Barta's bound for the Heisenberg model on an 11-site fragment of the honeycomb lattice

For 11 spins 1/2, H = Σ Sᵢ·Sⱼ over 11 bonds: 1–4, 2–3, 2–6, 3–7, 4–5, 4–8, 6–9, 7–8, 7–10, 9–10, 10–11. Bound the lowest energy E with total Sᶻ = 1/2, and the step from E to the lowest energy with Sᶻ = 3/2.

Bounds are rounded outwards (lower ones down, upper ones up) unless marked “about”. Errors and the step's range come from the printed bounds.

Rotating the sublattice {2,4,7,9,11} by π about z (Marshall) makes every exchange element −1/2, so E ≥ min Hψ/ψ for any ψ > 0 on the 462 configurations with 5 spins down. By Lieb–Mattis the ground state has spin (6 − 5)/2 = 1/2, so E is its energy. If a counts antiparallel bonds, ψ = 1 has Hψ/ψ = 2.75 − a. As a is at most 11 and averages 11×2×5×6/(11×10) = 6, −8.25 ≤ E ≤ −3.250.

Take ψ = tᵃ with t = 1.34. Exchanging an antiparallel bond's spins adds −½t^(the change in a) to the diagonal energy. The worst configuration at each a:
a | configurations | down spins of the worst | Hψ/ψ
11 | 1 | {2,4,7,9,11} | −2.75 − ½(6t⁻² + 4t⁻³ + t⁻⁴) ≥ −5.408
10 | 3 | {3,4,6,8,10} | −2.25 − ½(2 + t⁻¹ + 4t⁻² + 2t⁻³ + t⁻⁴) ≥ −5.308
9 | 19 | {2,4,7,9,10} | −1.75 − ½(t² + 1 + 2t⁻¹ + 4t⁻² + t⁻³) ≥ −5.216
8 | 54 | {2,4,8,9,11} | −1.25 − ½(t³ + 4 + t⁻¹ + 2t⁻²) ≥ −5.384
7 | 106 | {3,4,7,9,10} | −0.75 − ½(3t² + t + 2t⁻² + t⁻³) ≥ −4.879
6 | 106 | {2,4,6,8,11} | −0.25 − ½(t³ + 3t² + 2) ≥ −5.147
5 | 87 | {1,3,7,9,10} | 0.25 − ½(t³ + 4t²) ≥ −4.545
4 | 60 | {1,4,6,8,9} | 0.75 − ½(2t³ + 2t²) ≥ −3.452
3 | 23 | {2,3,6,7,8} | 1.25 − ½(t⁴ + t³ + t²) ≥ −2.463
2 | 3 | {2,6,9,10,11} | 1.75 − ½(t⁴ + t²) ≥ −0.760
So E ≥ −5.408. Raising t worsens the row a = 8, and lowering it a = 11. Numerically, those values of a hold 25% and 16% of the true state's weight.

For comparison, H is the sum of the stars of 1, 2 and 3 bonds around {2,4,7,9,11}, with the minima −(1 + 2)/4, −(2 + 2)/4 and −(3 + 2)/4, so E ≥ −0.75 − 2×1 − 2×1.25 = −5.25.

The eigenvector certifies −4.65098 ≤ E ≤ −4.65097. Barta's and Rayleigh's bounds, each optimized, with parameters counted after symmetry and errors relative to that upper end:
  tᵃ (1 parameter): −5.390 (16%) and −4.435 (4.6%)
  a factor per bond and site (19 parameters): −4.949 (6.4%) and −4.542 (2.3%)
  + pairs at distance 2 (32 parameters, 0.1 s): −4.830 (3.8%) and −4.621 (0.64%)
  + all pairs (45 parameters, 0.2 s): −4.767 (2.5%) and −4.640 (0.24%)
Rayleigh's best t is about 1.614, and at its unrounded value Barta's bound is about −7.3.

With 4 spins down, such functions give [−4.453, −4.3496]. So by them alone the step lies between −4.453 + 4.64 = 0.187 and −4.3496 + 4.767 = 0.4174. That sector's eigenvector certifies [−4.35339, −4.35338], and the two eigenvectors narrow the difference to [0.29758, 0.2976].